Building the Kantorovich potential of three electrons on 10 sites of a triangular lattice

A finite lattice model has three electrons, at most one per site. Along two unit vectors at 60°, the sites are A (4,0), B (2,1), C (3,1), D (2,2), E (3,2), F (0,3), G (1,3), H (3,3), J (2,4), K (3,4):

       A
    B C
     D E
  F G   H
       J K

The screened pair energy 100 exp(−r/5)/r is rounded to w = 82, 41, 34, 22, 18, 14, 13 at squared distances r² = 1, 3, 4, 7, 9, 12, 13. The mean occupations are ρ = A 0.1, B 0.2, C 0.4, D 0.6, E 0.6, F 0.1, G 0.4, H 0.3, J 0.2, K 0.1. A plan is a mixture of configurations (lists of occupied sites) with these means, and V is the least mean repulsion of any plan. No quantum state with these occupations has less.

The pair energies are
   B  C  D  E  F  G  H  J  K
A 41 82 34 41 13 18 22 14 13
B    82 82 41 34 41 22 18 13
C       82 82 22 34 34 22 18
D          82 41 82 41 34 22
E             22 41 82 41 34
F                82 18 22 13
G                   34 41 22
H                      82 82
J                         82

Given any potential u on the sites, call a configuration's repulsion minus its sum of u its net energy. If c is the lowest of the 120 net energies, averaging gives V ≥ c + Σ u_i ρ_i. Start from u = 0. The lowest configuration is AFK, so V ≥ c = 13 + 13 + 13 = 39.

If every lowest configuration has at most k electrons in a set S, but ρ(S) > k, raising u on S by δ gains δ(ρ(S) − k), until a fuller configuration ties. Each step scans many sets for an S with a large gain. It lists the configurations that are lowest, then one that ties with them soonest and its present net energy.
1. S = DE has ρ = 1.2 but gets none from AFK. ADK has 1 there, at 69, so δ = 30. Now u = (0, 0, 0, 30, 30, 0, 0, 0, 0, 0), c = 39, V ≥ 75.
2. S = CDEGH has ρ = 2.3 but gets at most 1 from ADK, AFK, EFK. ADH has 2 there, at 97 − 30 = 67, so δ = 28. Now u = (0, 0, 28, 58, 58, 0, 28, 28, 0, 0), c = 11, V ≥ 111.4.
3. S = BCDEJ has ρ = 2 but gets 1 from ADH, ADK, EFK, EGK. DEK has 2 there, at 138 − 58 − 58 = 22, so δ = 11. Now u = (0, 11, 39, 69, 69, 0, 28, 28, 11, 0), c = 0, V ≥ 122.4.
4. S = BCDEGHJ has ρ = 2.7 but gets at most 2 from ADH, ADK, DEK, EFK, EGK. CGH has 3 there, at 102 − 39 − 28 − 28 = 7, so δ = 7. Now u = (0, 18, 46, 76, 76, 0, 35, 35, 18, 0), c = −14, V ≥ 127.3.
5. S = BCD has ρ = 1.2 but gets at most 1 from ADH, CGH, DEK, EGK. CDJ has 2 there, at 138 − 46 − 76 − 18 = −2, so δ = 12. Now u = (0, 30, 58, 88, 76, 0, 35, 35, 18, 0), c = −26, V ≥ 129.7.
6. S = ABCDEFG has ρ = 2.4 but gets 2 from ADH, CDJ, CGH, DEK. DEF has 3 there, at 145 − 88 − 76 = −19, so δ = 7. Now u = (7, 37, 65, 95, 83, 7, 42, 35, 18, 0), c = −40, V ≥ 132.5.
7. S = ACE has ρ = 1.1 but gets 1 from ADH, CDJ, CGH, DEF, DEK. CEG has 2 there, at 157 − 65 − 83 − 42 = −33, so δ = 7. Now u = (14, 37, 72, 95, 90, 7, 42, 35, 18, 0), c = −47, V ≥ 133.2.
8. S = BEHJ has ρ = 1.3 but gets 1 from ADH, CDJ, CEG, CGH, DEF, DEK. BEG has 2 there, at 123 − 37 − 90 − 42 = −46, so δ = 1. Now u = (14, 38, 72, 95, 91, 7, 42, 36, 19, 0), c = −48, V ≥ 133.5.
9. S = BCDEH has ρ = 2.1 but gets 2 from ADH, BEG, BEJ, CDJ, CEG, CGH, DEF, DEJ, DEK. CDH has 3 there, at 157 − 72 − 95 − 36 = −46, so δ = 2. Now u = (14, 40, 74, 97, 93, 7, 42, 38, 19, 0), c = −52, V ≥ 133.7.

The lowest configurations can now be mixed into ρ, and such a plan attains the bound:
probability | configuration | repulsion | sum of u
0.2 | BEG | 41 + 41 + 41 = 123 | 175
0.1 | ADH | 34 + 22 + 41 = 97 | 149
0.1 | CDH | 82 + 34 + 41 = 157 | 209
0.1 | CDJ | 82 + 22 + 34 = 138 | 190
0.1 | CEG | 82 + 34 + 41 = 157 | 209
0.1 | CGH | 34 + 34 + 34 = 102 | 154
0.1 | DEF | 82 + 41 + 22 = 145 | 197
0.1 | DEJ | 82 + 34 + 41 = 157 | 209
0.1 | DEK | 82 + 22 + 34 = 138 | 190
Hence V = 0.2·123 + 0.1·97 + 0.1·157 + 0.1·138 + 0.1·157 + 0.1·102 + 0.1·145 + 0.1·157 + 0.1·138 = 133.7, which is 75.61 below the mean field, Σ_{i<j} w_ij ρ_i ρ_j = 209.31. Relative to that 75.61, the gap was 125% initially, 29% after step 2, 5.3% after step 5, 0.66% after step 7 and 0.26% after step 8.

Since c doesn't depend on ρ, the same u is a tangent bound for every other density:
charge moved | tangent bound | exact | an optimal plan
0.1 from J to K | 133.7 − 0.1·19 = 131.8 | 131.8 | 0.2 BEG + 0.2 DEK + 0.1 ADH + 0.1 CDH + 0.1 CDJ + 0.1 CEG + 0.1 CGH + 0.1 DEF
0.2 from E to D | 133.7 + 0.2·4 = 134.5 | 140.5 | 0.2 BEG + 0.2 CDJ + 0.1 ADH + 0.1 CDH + 0.1 CDK + 0.1 DEF + 0.1 DEG + 0.1 DGH
0.3 from G to A | 133.7 − 0.3·28 = 125.3 | 127 | 0.2 ADE + 0.2 ADH + 0.2 BEJ + 0.1 CDH + 0.1 CDK + 0.1 CEF + 0.1 CEG
0.4 from G to H | 133.7 − 0.4·4 = 132.1 | 142 | 0.2 BEH + 0.2 CDH + 0.1 ADH + 0.1 CEJ + 0.1 CFH + 0.1 DEH + 0.1 DEJ + 0.1 DEK